Ground-state phase diagram of the hard-core lattice gas on the spinel cation lattice

The infinite spinel cation lattice has sites (1,1,−3), (3,−1,−1) of type A and (0,0,0), (2,2,0), (2,0,2), (0,2,2) of type B, repeated with periods (4,4,0), (4,0,4) and (0,4,4), with metric R² = x² + y² + z². Each site has an occupation n = 0 or 1, and H = Σ V nᵢnⱼ − Σ μ nᵢ, counting each pair once, with couplings labelled by symmetry class. No two particles may form a pair of class 1 or 2.

class | R² | example | pairs per site
1 | 8 | (0,0,0) to (2,2,0), B–B | 2
2 | 11 | (−3,1,1) to (0,0,0), A–B | 4
4 | 24 | (0,0,0) to (4,−2,2), B–B | 4

Bound the ground-state energy per site, E₀, for all real V₄, μ_A and μ_B.

With spatial averages θ = ⟨n⟩ and P = ⟨nᵢnⱼ⟩, the energy per site is E = −(1/3)μ_A θ_A − (2/3)μ_B θ_B + 4V₄P₄. An inequality that holds in every state of a small cluster can be averaged over all the cluster's symmetry images. That makes it a linear constraint on these moments in any configuration, periodic or not. Below, a, b, c, … are the values on a cluster's sites, in order, and brackets give the classes of their pairs.

On the triangle a (0,0,0), b (2,2,0), c (4,−2,2) [types BBB; ab excluded; ac, bc in class 4], the integer N = a+b−c has ⟨N⟩ = θ_B and ⟨N²⟩ = 3θ_B − 4P₄, so N(N−1) ≥ 0 gives L₁ = θ_B − 2P₄ ≥ 0.
On the regular tetrahedron a (0,0,0), b (2,2,0), c (2,0,2), d (0,2,2) [types BBBB; all pairs excluded], only one particle fits, so L₂ = 1 − 4θ_B ≥ 0.
On a (−2,0,−2), b (−1,3,−1), c (−2,−2,0), d (0,0,0), e (−6,2,0), f (2,2,0), g (−3,1,1), k (−6,0,2), l (2,0,2), m (0,2,2), o (−2,4,2), p (−1,−1,3), r (−2,2,4) [types BABBBBABBBBAB], add these lines, whose means follow the arrows:
  −5g → −5θ_A
  e + k − (a + c + o + r) − 4(f + l) − 5(d + m) → −20θ_B
  2(af + cl + fo + lr) + am + cm + do + dr − (ae + ck + eo + kr) → 8P₄
  4(fg + gl) − 2(ap + bc + br + op) → 0, in a further class 5, with R² = 27
  2(ao + cr) − (ak + ce + er + ko) → 0, in a further class 6′, with R² = 32
Over 158 allowed states the least sum is −5, so L₃ = 5 − 5θ_A − 20θ_B + 8P₄ ≥ 0.
On a (2,−2,−4), b (4,0,−4), c (1,1,−3), d (2,−4,−2), e (0,−2,−2), f (6,0,−2), g (4,2,−2), k (4,−4,0), l (6,−2,0), m (0,0,0), o (2,2,0), p (1,−3,1), r (5,1,1), s (4,−2,2), t (2,0,2), u (0,2,2) [types BBABBBBBBBBAABBB], add:
  −2(c + p + r) → −6θ_A
  3(a + b + d + f + k + l) − 4(m + o + t) − 6u → 0
  −(ag + be + ds + ek + fs + gl) − 2(am + bo + dm + eo + et + fo + gm + gt + kt + lt + ms + os) − 3(af + ak + bd + bl + dl + fk) → −48P₄
  2(cu + pu + ru) − (ap + br + cd + cf + kr + lp) → 0, in class 5
  2(eg + es + gs) − 2(al + bk + df) → 0, in class 6′
Over 331 allowed states the least sum is −6, so L₄ = 1 − θ_A − 8P₄ ≥ 0.
On a (4,0,−4), b (5,−3,−3), c (1,1,−3), d (0,−2,−2), e (6,0,−2), f (4,2,−2), g (2,4,−2), k (3,−1,−1), l (4,−4,0), m (6,−2,0), o (0,0,0), p (2,2,0), r (4,4,0), s (1,−3,1), t (5,1,1), u (4,−2,2), v (2,0,2), w (0,2,2), β (2,−2,4), γ (4,0,4) [types BAABBBBABBBBBAABBBBB], add:
  −(c + s) − 2(b + t) → −6θ_A
  −(a + g + l + β) − 2(d + e + m + r + γ) − 4(f + o + u) − 7(p + v) → −40θ_B
  2(dp + dv + fv + pu) + am + el + eu + fm + fo + ou + pγ + rv − (go + oβ + rw + wγ) − 2(gw + wβ) → 8P₄
  2(cv + ps) + at + bf + bu + lt − 2(gk + kr + kβ + kγ) → 0, in class 5
  2kw − (cr + sγ) → 0, in a further class 5′, with R² = 27
  2(bc + bs + bt + cs) − 4(ct + st) → 0, in a further class 6, with R² = 32
Over 1,147 allowed states the least sum is −10, so L₅ = 5 − 3θ_A − 20θ_B + 4P₄ ≥ 0.
On a (2,−2,−4), b (4,0,−4), c (1,1,−3), d (2,−4,−2), e (0,−2,−2), f (−2,0,−2), g (6,0,−2), k (4,2,−2), l (2,4,−2), m (3,−1,−1), o (4,−4,0), p (−2,−2,0), r (6,−2,0), s (0,0,0), t (2,2,0), u (4,4,0), v (1,−3,1), w (5,1,1), β (4,−2,2), γ (2,0,2), ζ (0,2,2), η (2,−2,4), κ (4,0,4) [types BBABBBBBBABBBBBBAABBBBB], add:
  −3m − 5(c + v + w) → −18θ_A
  −9(e + k + β) − 13(s + t + γ) → −66θ_B
  5(et + eγ + ks + kγ + sβ + tβ) + as + bt + ds + gt + oγ + rγ − (ag + ak + ao + bd + be + br + dr + dβ + eo + go + gβ + kr) − 2(fζ + lζ + pζ + uζ + ζη + ζκ) → 12P₄
  2(cζ + vζ + wζ) − (fm + lm + mp + mu + mη + mκ) → 0, in class 5
  3(ek + eβ + kβ) − 3(fl + pη + uκ) → 0, in class 6′
Over 3,093 allowed states the least sum is −18, so L₆ = 3 − 3θ_A − 11θ_B + 2P₄ ≥ 0.
On a cluster of 23 sites, optimized weights (not listed), checked on all 2,781 allowed states, give L₇ = 13 − 11θ_A − 52θ_B + 16P₄ ≥ 0.
On a cluster of 23 sites, optimized weights (not listed), checked on all 3,665 allowed states, give L₈ = 19 − 19θ_A − 60θ_B − 12P₄ ≥ 0.

These, with the obvious θ_A ≥ 0 and P₄ ≥ 0, enclose a polytope with 8 vertices. As E is linear, its least value at a vertex bounds E₀ from below.

vertex | k with Lₖ = 0 | θ_A | θ_B | P₄ | E
I | 1, 3, 4, 6, 8 | 1 | 0 | 0 | −μ_A/3
II | 2, 3, 5, 7 | 0 | 1/4 | 0 | −μ_B/6
III | 1 | 0 | 0 | 0 | 0
IV | 1, 2, 4 | 0 | 1/4 | 1/8 | (3V₄ − μ_B)/6
V | 2, 4, 5, 8 | 1/7 | 1/4 | 3/28 | (18V₄ − 2μ_A − 7μ_B)/42
VI | 3, 6, 7 | 1/5 | 7/30 | 1/12 | (15V₄ − 3μ_A − 7μ_B)/45
VII | 6, 7, 8 | 3/17 | 37/153 | 29/306 | (174V₄ − 27μ_A − 74μ_B)/459
VIII | 5, 7, 8 | 14/83 | 81/332 | 8/83 | (192V₄ − 28μ_A − 81μ_B)/498

Periodic structures realize these:
I: particles on type A and vacancies on type B.
II: particles only where x + y − z ≡ 4 mod 8 (6-site cell, space group R-3m).
III: the empty lattice.
IV: particles only at (4,2,−2), (0,0,0), (−2,4,2), (2,−2,4), with periods (8,0,0), (0,8,0), (0,0,8) (24-site cell, space group P4₃32).
V: particles only at (1,1,−3), (6,0,−2), (−2,−2,0), (4,4,0), (−2,6,0), (4,−2,2), (0,2,2), (−5,3,3), (−2,0,6), with periods (8,−4,4), (4,8,−4), (−4,4,8) (42-site cell, space group R-3).

No structure was found for VI, VII or VIII, so the bounds do not meet everywhere. At μ_A = 1, μ_B = 2, V₄ = 0, for example, VIII and V give −95/249 ≤ E₀ ≤ −8/21, a gap of 0.15% of the range of the realized vertices' energies, −8/21 to 0. A realized vertex is a ground state wherever no adjacent vertex (in brackets) is lower:
I: 2μ_A ≥ μ_B (II), μ_A ≥ 0 (III), 3V₄ + 2μ_A ≥ μ_B (IV), 18V₄ + 12μ_A ≥ 7μ_B (V), 15V₄ + 12μ_A ≥ 7μ_B (VI), 87V₄ + 63μ_A ≥ 37μ_B (VII).
II: μ_B ≥ 2μ_A (I), μ_B ≥ 0 (III), V₄ ≥ 0 (IV), 9V₄ ≥ μ_A (V), 30V₄ + μ_B ≥ 6μ_A (VI), 96V₄ + μ_B ≥ 14μ_A (VIII).
III: μ_A ≤ 0 (I), μ_B ≤ 0 (II), 3V₄ ≥ μ_B (IV).
IV: μ_B ≥ 3V₄ + 2μ_A (I), V₄ ≤ 0 (II), μ_B ≥ 3V₄ (III), 3V₄ + 2μ_A ≤ 0 (V).
V: 7μ_B ≥ 18V₄ + 12μ_A (I), μ_A ≥ 9V₄ (II), 3V₄ + 2μ_A ≥ 0 (IV), 7μ_B ≥ 75V₄ + 15μ_A (VIII).

The last table starts from the box in which each moment has its own range, and admits the Lₖ by cluster size. It counts the region's vertices and those that a structure realizes. The searches whose results were kept took 2 s.

inequalities | vertices | realized | relative volume
none | 8 | 2 | 165
up to 3 sites | 6 | 2 | 41.3
up to 4 sites | 6 | 4 | 2.58
up to 13 sites | 5 | 4 | 1.03
up to 16 sites | 5 | 4 | 1.003
up to 20 sites | 6 | 5 | 1.002
up to 23 sites | 8 | 5 | 1.000